The order of the low levels of He₂H³⁺ (triangle with sides R and 3R/2 at 90°, R = 1.25 bohr)

Two electrons move in the continuum around fixed nuclei: He(1) is a distance R from He(2) and H is 3R/2 from it, at an angle of 90°, where R = 1.25. In atomic units Ĥ = h₁ + h₂ + 1/r₁₂, with h = −∇²/2 − 2/r_He(1) − 2/r_He(2) − 1/r_H. Energies omit the nuclear repulsion, 4/1.25 + 2/1.875 + 2/2.253 ≈ 5.154. The point group is Cs, with He(1) at (0.84, 0, 0), He(2) at (−0.28, −0.56, 0) and H at (−1.12, 1.12, 0). Levels are numbered 1¹A′, 2¹A′, … in each sector. How much of their order can be proved?

Bounds are rounded outwards (lower ones down, upper ones up). Gaps come from the printed numbers.

The states of h below −0.62 are counted by the eigenvalues above 1 of its Birman–Schwinger kernel. Expanding that in 1950 Sturmians, with a bound on the rest, shows that eigenvalue number 30 is at most 0.964, so there are only 29: 19×a′ + 10×a″. Gaussian orbitals |i⟩ approximate those, and 5×a′ + 2×a″ more allow for correlation. Bounds on their residuals prove h ≥ Σ eᵢ|i⟩⟨i| − 0.62(1 − P), where P projects on all 36. These are the main ones used below, with their radius about the centre of charge, their mean inverse distance from each kind of centre (which shows where they sit) and their e:

orbital | √⟨r²⟩ | ⟨1/r_He(1)⟩ | ⟨1/r_He(2)⟩ | ⟨1/r_H⟩ | e
1a′ | 0.936 | 1.46 | 1.56 | 0.51 | −4.482
2a′ | 1.17 | 1.52 | 1.41 | 0.49 | −3.254
3a′ | 1.62 | 0.60 | 0.72 | 1.07 | −2.410
1a″ | 1.65 | 0.71 | 0.74 | 0.47 | −2.080
4a′ | 2.2 | 0.61 | 0.67 | 0.47 | −1.786
5a′ | 2.3 | 0.63 | 0.49 | 0.61 | −1.515

Without repulsion a configuration has its bare energy, the sum of its e. A state with an electron outside P is only known to lie above −4.482 − 0.62 = −5.102, a ceiling on every bound from these orbitals. Bazley's projection restores part of the repulsion: by Cauchy–Schwarz, 1/r₁₂ is at least the operator that is (Q r₁₂ Q)⁻¹ on a set Q of configurations and 0 elsewhere, so that replacement lowers every level. Here Q holds all 1296 products, and the true Ĥ in the same space gives upper bounds (15 s). Each gap is relative to the level's distance below the one-electron ion at −4.480.

level | leading configuration (uncertified) | its bare energy | lower | upper | gap
1¹A′ | (1a′)² 96% | −4.482 − 4.482 = −8.964 | −7.944 | −7.882 | 1.8%
1³A′ | 1a′ 2a′ 99% | −4.482 − 3.254 = −7.736 | −7.043 | −7.025 | 0.71%
2¹A′ | 1a′ 2a′ 90% | −4.482 − 3.254 = −7.736 | −6.608 | −6.512 | 4.7%
2³A′ | 1a′ 3a′ 97% | −4.482 − 2.410 = −6.892 | −6.343 | −6.324 | 1.0%
3¹A′ | 1a′ 3a′ 90% | −4.482 − 2.410 = −6.892 | −6.271 | −6.227 | 2.5%
1³A″ | 1a′ 1a″ 97% | −4.482 − 2.080 = −6.562 | −5.964 | −5.948 | 1.1%
1¹A″ | 1a′ 1a″ 92% | −4.482 − 2.080 = −6.562 | −5.885 | −5.850 | 2.6%
3³A′ | 1a′ 4a′ 95% | −4.482 − 1.786 = −6.268 | −5.759 | −5.743 | 1.3%
4¹A′ | 1a′ 4a′ 84% | −4.482 − 1.786 = −6.268 | −5.698 | −5.665 | 2.8%
5¹A′ | (2a′)² 69% | −3.254 − 3.254 = −6.508 | −5.655 | −5.595 | 5.4%
4³A′ | 1a′ 5a′ 85% | −4.482 − 1.515 = −5.997 | −5.543 | −5.525 | 1.7%

The same calculation puts every other level at −5.519 or above, so exactly 6·1 + 5·3 = 21 states lie lower, counting each level's spin and spatial degeneracy. The proved order is 1¹A′ < 1³A′ < 2¹A′ < 2³A′ < 3¹A′ < 1³A″ < 1¹A″ < 3³A′ < 4¹A′ < 5¹A′ < 4³A′. Repulsion puts 4¹A′ below 5¹A′, although 1a′ 4a′ starts 0.240 above (2a′)².

Separate Temple–Lehmann bounds with correlated Gaussians narrow 1¹A′ to [−7.8881150, −7.8880659], 1³A′ to [−7.026679, −7.026574] and 1³A″ to [−5.951354, −5.950811].

Where one configuration makes up at least half of both a triplet and a singlet of the same symmetry, the best of these enclosures test Hund's rule. The means are those of the pure configuration in each spin:

configuration | levels | ⟨r₁₂⟩ | ⟨1/r₁₂⟩ | singlet − triplet | lower level
1a′ 2a′ | 1³A′, 2¹A′ | 1.57, 1.00 | 0.725, 1.36 | [0.418574, 0.514679] | triplet
1a′ 3a′ | 2³A′, 3¹A′ | 1.95, 1.79 | 0.590, 0.719 | [0.053, 0.116] | triplet
1a′ 1a″ | 1³A″, 1¹A″ | 1.82, 1.62 | 0.643, 0.796 | [0.065811, 0.101354] | triplet
1a′ 4a′ | 3³A′, 4¹A′ | 2.15, 2.07 | 0.548, 0.666 | [0.045, 0.094] | triplet